Two-sided bounds on the ionization energies of beryllium oxide

Beryllium oxide, BeO, has a bond of 1.33 Å, with z pointing from Be to O. Ĥ is the Coulomb Hamiltonian of 8 electrons (4 more are frozen) in 8 orbitals: 3σ² 4σ² 1π⁴ of Hartree–Fock (RHF) in cc-pVTZ, and the 4 virtual combinations closest to the ANO-RCC-MB space. Its rounded integrals define a finite-basis problem, not the continuum one. Energies are in eV, with totals counted from E(RHF) = −89.443 Eh. The Fock levels are 3σ −31.29 (80% on O), 4σ −12.48 (95% on O), 1π −10.51 (80% on O), 5σ −1.03 (98% on Be), 2π 5.70 (80% on Be) and 6σ 13.99 (77% on Be). Percentages are uncertified weights of orbitals on atoms and, below, of vectors in excitations i → a of the RHF determinant (only the largest are listed).

ψ is the lowest of 492 ¹A₁ states (in C₂v). Bound the vertical ionization energies I₁ ≤ I₂ ≤ …, counted within each symmetry, to ²B₂ and ²A₁ states of BeO⁺ in the same orbitals, with trial spaces of up to n + 1 holes and n particles (1h, 2h1p, …) and sharp floors under higher levels. Bounds are rounded outwards. Widths are taken from the printed bounds; other table entries, intermediate steps and diagnostics use unrounded values.

As exceptions, the intervals for I + ε and comparisons between bounds come from the printed numbers. In the tables, the Ritz value θ₁ is an upper bound, and so is rounded up.

A converged Temple bound fixes ψ's energy at −2.3059. Counted from there, Ritz values θ_j are upper bounds on I_j. Let W be the Gram matrix of their residuals, with W₁₁ = σ₁². Let β_m be level m + 1, rounded down after an untimed diagonalization and proved by a Cholesky factorization, so that I_(m+1) ≥ β_m. If θ_m < β_m, the eigenvalues of the m×m matrix θ_j δ_jk − W_jk/√((β_m − θ_j)(β_m − θ_k)) are lower bounds on I₁ to I_m (Lehmann; Temple for m = 1).

²B₂ has 588 states, beginning with 91% 1π hole, 71% 4σ 1π → 5σ, 67% 4σ 1π → 5σ and 78% 1π² → 2π, and β₁ = 16.44, β₂ = 18.44 and β₃ = 19.37. The bare 1π hole has θ = 10.512 + 2.306, and 55% of its variance is from 2h1p terms; its largest part is 34% 1π² → 2π. At 4h3p, θ₁ = 10.015, θ₂ = 16.505, W₁₁ = 1.338, W₂₂ = 5.372 and |W₁₂| = 0.8207. Temple gives I₁ ≥ 10.015 − 1.338/(16.44 − 10.015) ≈ 9.80. For m = 2 the diagonal is 10.015 − 1.338/8.425 = 9.86 and 16.505 − 5.372/1.935 = 13.73, and the coupling 0.8207/√(8.425×1.935) = 0.203, so I₁ ≥ 9.84 and I₂ ≥ 13.73.
space | size | ms | θ₁ | σ₁ | I₁ ≥ (m = 1) | I₁ ≥ (m = 2) | I₁ ≥ (m = 3) | I₂ without β₁
1h | 1 | 0.8 | 12.82 | 10.9 | −19.72 | – | – | –
2h1p | 17 | 1 | 10.39 | 4.18 | 7.50 | – | – | ≤ 23.15
3h2p | 103 | 2 | 10.19 | 3.37 | 8.37 | −44.64 | −127 | [8.84, 17.48]
4h3p | 294 | 8 | 10.02 | 1.16 | 9.80 | 9.84 | 9.86 | [14.34, 16.51]
5h4p | 485 | 23 | 10.0010 | 0.192 | 9.9952 | 9.9966 | 9.9970 | [16.25, 16.46]
6h5p | 571 | 33 | 10.0008 | 0.0501 | 10.0003 | 10.0004 | 10.0004 | [16.429, 16.451]
At 5h4p, m = 3 is 1.4 times as tight as Temple. At 3h2p, m = 3 is 75 times looser than Temple.

²A₁ has 616 states, beginning with 88% 4σ hole, 78% 1π² → 5σ, 68% 1π² → 5σ and 78% 4σ 1π → 2π, and β₁ = 17.11, β₂ = 17.95 and β₃ = 20.25. The bare 4σ hole has θ = 12.481 + 2.306, and 58% of its variance is from 2h1p terms; its largest part is 40% 4σ 1π → 2π. At 2h1p, Temple gives I₁ ≥ 11.509 − 4.656²/(17.11 − 11.509) ≈ 7.63.
space | size | ms | θ₁ | σ₁ | I₁ ≥ (m = 1) | I₁ ≥ (m = 2) | I₁ ≥ (m = 3)
1h | 2 | 1 | 14.79 | 12.8 | −55.70 | – | –
2h1p | 22 | 1 | 11.51 | 4.66 | 7.63 | – | –
3h2p | 112 | 2 | 11.35 | 4.03 | 8.53 | −63.30 | −2.13
4h3p | 308 | 9 | 11.10 | 1.83 | 10.54 | 10.61 | 10.72
5h4p | 504 | 23 | 11.065 | 0.323 | 11.047 | 11.049 | 11.053
6h5p | 594 | 35 | 11.0643 | 0.135 | 11.0612 | 11.0615 | 11.0622
At 5h4p, m = 3 is 1.5 times as tight as Temple. At 3h2p, m = 2 is 26 times looser than Temple.

The best bounds, including those from β, compare with Koopmans' theorem (ε is the Fock level, as rounded) as follows, for the distinct tabulated levels enclosed to within 2 eV:
state | largest part | I | width/I | Koopmans' −ε | I + ε
1 ²B₂ | 91% 1π hole | [10.0004, 10.0008] | 0.0040% | 10.51 | [−0.5096, −0.5092]
1 ²A₁ | 88% 4σ hole | [11.0622, 11.0643] | 0.019% | 12.48 | [−1.4178, −1.4157]
2 ²B₂ | 71% 4σ 1π → 5σ | [16.44, 16.451] | 0.067% | – | –